Sharing the field among bonds: the XYZ model in a field on an infinite decorated chain of three sites per cell

Each site has a spin ½ with Pauli matrices X, Y, Z, and a string is a product of these. H is the sum of h over all shifts of the site numbers by multiples of 3. Enclose the ground-state energy per cell, e₀, for
  (a) h = −10X₁X₃ − 2Y₁Y₃ − Z₁Z₃ − 9X₂X₃ − Y₂Y₃ − 9X₂X₄ − Y₂Y₄ − 18X₂X₅ − 2Y₂Y₅ − 6Z₁ − 18Z₂ − 6Z₃
  (b) h = −4X₁X₃ − Y₁Y₃ − 8X₂X₃ − 2Y₂Y₃ − 8X₂X₄ − 2Y₂Y₄ − 7X₂X₅ − Y₂Y₅ + Z₂Z₅ − 6Z₁ − 16Z₂ − 6Z₃
  (c) h = 3X₁X₃ − Y₁Y₃ + 2Z₁Z₃ + 3X₂X₃ + Y₂Y₃ − Z₂Z₃ + 4X₂X₄ + Y₂Y₄ + 4X₂X₅ + Y₂Y₅ − 3Z₁ − 8Z₂ − 3Z₃
  (d) h = −4X₁X₃ + Y₁Y₃ − 2X₂X₃ − 2Y₂Y₃ − Z₂Z₃ − 4X₂X₄ + Y₂Y₄ − Z₂Z₄ − 2X₂X₅ − Y₂Y₅ − 6Z₁ − 4Z₂ − 6Z₃

Bounds are rounded outwards (lower ones down, upper ones up). Percentages come from the rounded numbers as printed.

(a) Giving each term its own lowest eigenvalue, e₀ ≥ −83. On one bond, ZZ = q = ±1 is conserved, so YY = −qXX and the second Z is q times the first. That leaves two anticommuting strings, so xXX + yYY + zZZ with fields −b and −b′ has the lowest level qz − √((x − qy)² + (b + qb′)²), listed below for q = 1 and then −1. Each site's field may be divided among its bonds so as to raise the total. Split h, up to shifts, into the left sides of
  −10X₁X₃ − 2Y₁Y₃ − Z₁Z₃ − 3Z₁ − 3Z₃ ≥ min(−1 − √(8² + 6²), 1 − √(12² + 0²)) = −11
  −9X₂X₃ − Y₂Y₃ − 3Z₂ − 3Z₃ ≥ min(−√(8² + 6²), −√(10² + 0²)) = −10
  −9X₂X₄ − Y₂Y₄ − 3Z₂ − 3Z₄ ≥ −10
  −18X₂X₅ − 2Y₂Y₅ − 6Z₂ − 6Z₅ ≥ min(−√(16² + 12²), −√(20² + 0²)) = −20
So e₀ ≥ −51.

Both values of q tie on every bond, as these fields are tuned to make a product state exact. With ⟨Z⟩ = 1/3 and ⟨X⟩ = 2√2/3 on every site, ⟨h⟩ = −46·(8/9) − 1/9 − 30·(1/3) = −51. The bounds meet, so e₀ = −51.

(b) Term by term, e₀ ≥ −62. Split h, up to shifts, into the left sides of
  −4X₁X₃ − Y₁Y₃ − 2Z₁ − 2Z₃ ≥ min(−√(3² + 4²), −√(5² + 0²)) = −5
  −8X₂X₃ − 2Y₂Y₃ − 4Z₂ − 4Z₃ ≥ min(−√(6² + 8²), −√(10² + 0²)) = −10
  −8X₂X₄ − 2Y₂Y₄ − 4Z₂ − 4Z₄ ≥ −10
  −7X₂X₅ − Y₂Y₅ + Z₂Z₅ − 4Z₂ − 4Z₅ ≥ min(1 − √(6² + 8²), −1 − √(8² + 0²)) = −9
So e₀ ≥ −34.

With ⟨Z⟩ = 1/2 and ⟨X⟩ = √3/2 on every site, ⟨h⟩ = −27·(3/4) + 1/4 − 28·(1/2) = −34. The bounds meet, so e₀ = −34.

(c) Term by term, e₀ ≥ −35. Split h, up to shifts, into the left sides of
  3X₁X₃ − Y₁Y₃ + 2Z₁Z₃ − 2Z₁ − (5/2)Z₃ ≥ min(2 − √(4² + (9/2)²), −2 − √(2² + (1/2)²)) = −2 − √17/2
  3X₂X₃ + Y₂Y₃ − Z₂Z₃ − (1/2)Z₂ − (1/2)Z₃ ≥ min(−1 − √(2² + 1²), 1 − √(4² + 0²)) = −1 − √5
  4X₂X₄ + Y₂Y₄ − (7/2)Z₂ − Z₄ ≥ min(−√(3² + (9/2)²), −√(5² + (5/2)²)) = −5√5/2
  4X₂X₅ + Y₂Y₅ − 2Z₂ − 2Z₅ ≥ −5
So e₀ ≥ −8 − 7√5/2 − √17/2 ≥ −17.8878.

For an upper bound, start from the uniform mixture with X₁X₃ = X₂X₄ = X₂X₅ = −1, repeated every three sites. With c = cos θ and s = sin θ, U = exp(iθG/2) has U†PU = cP + i·sPG if P anticommutes with G. Apply U, with all its repeats, in turn for
  G = Y₂X₄, c₁ = 15/17, s₁ = −8/17
  G = X₁Y₃, c₂ = 15/17, s₂ = −8/17
  G = Y₁X₃, c₃ = 24/25, s₃ = −7/25
Only products of the fixed strings have nonzero means in the starting state, so ⟨X₁X₃⟩ = −c₂c₃ = −72/85, ⟨Y₁Y₃⟩ = −s₂s₃ = −56/425, ⟨Z₁Z₃⟩ = ⟨Y₂Y₃⟩ = ⟨Y₂Y₄⟩ = ⟨Y₂Y₅⟩ = 0, ⟨X₂X₃⟩ = −c₁c₂ = −225/289, ⟨Z₂Z₃⟩ = s₁s₂c₃ = 1536/7225, ⟨X₂X₄⟩ = −c₁c₃ = −72/85, ⟨X₂X₅⟩ = −c₁² = −225/289, ⟨Z₁⟩ = −c₂s₃ = 21/85, ⟨Z₂⟩ = −s₁ = 8/17, ⟨Z₃⟩ = −s₂c₃ = 192/425. This gives ⟨h⟩ = 3·(−72/85) + 56/425 + 3·(−225/289) − 1536/7225 + 4·(−72/85) + 4·(−225/289) − 3·(21/85) − 8·(8/17) − 3·(192/425) ≤ −17.3212.

Hence −17.8878 ≤ e₀ ≤ −17.3212, a gap of 3.3% of the trial energy's depth below the spectrum's mean (at 0). A ring of 12 sites gives −17.419 (uncertified).

(d) Term by term, e₀ ≥ −35. Split h, up to shifts, into the left sides of
  −4X₁X₃ + Y₁Y₃ − (1/2)Z₁ − 5Z₃ ≥ min(−√(5² + (11/2)²), −√(3² + (9/2)²)) = −√221/2
  −2X₂X₃ − 2Y₂Y₃ − Z₂Z₃ − Z₂ − Z₃ ≥ min(−1 − √(0² + 2²), 1 − √(4² + 0²)) = −3
  −4X₂X₄ + Y₂Y₄ − Z₂Z₄ − (11/2)Z₄ ≥ min(−1 − √(5² + (11/2)²), 1 − √(3² + (11/2)²)) = −1 − √221/2
  −2X₂X₅ − Y₂Y₅ − (3/2)Z₂ − (3/2)Z₅ ≥ min(−√(1² + 3²), −√(3² + 0²)) = −√10
So e₀ ≥ −4 − √10 − √221 ≥ −22.0284.

For an upper bound, take the state (unnormalized, with Z = 1 on ↑), repeated every three sites:
  5|↑↑↑⟩ + |↑↓↓⟩ + |↓↓↑⟩ on sites 2, 4 and 6, with ⟨X₂⟩ = ⟨Y₂⟩ = ⟨X₆⟩ = ⟨Y₆⟩ = 0, ⟨Z₂⟩ = ⟨Z₆⟩ = ⟨Z₂Z₄⟩ = 25/27, ⟨Z₄⟩ = 23/27, ⟨X₂X₄⟩ = ⟨X₄X₆⟩ = 10/27, ⟨Y₂Y₄⟩ = ⟨Y₄Y₆⟩ = −10/27
A term's mean is the product of its parts' means in the blocks. This gives ⟨h⟩ = −4·(10/27) − 10/27 − (25/27)·(25/27) − 4·(10/27) − 10/27 − 25/27 − 6·(23/27) − 4·(25/27) − 6·(25/27) ≤ −19.8573.

Hence −22.0284 ≤ e₀ ≤ −19.8573, a gap of 11% of the trial energy's depth below the spectrum's mean (at 0). A ring of 12 sites gives −20.156.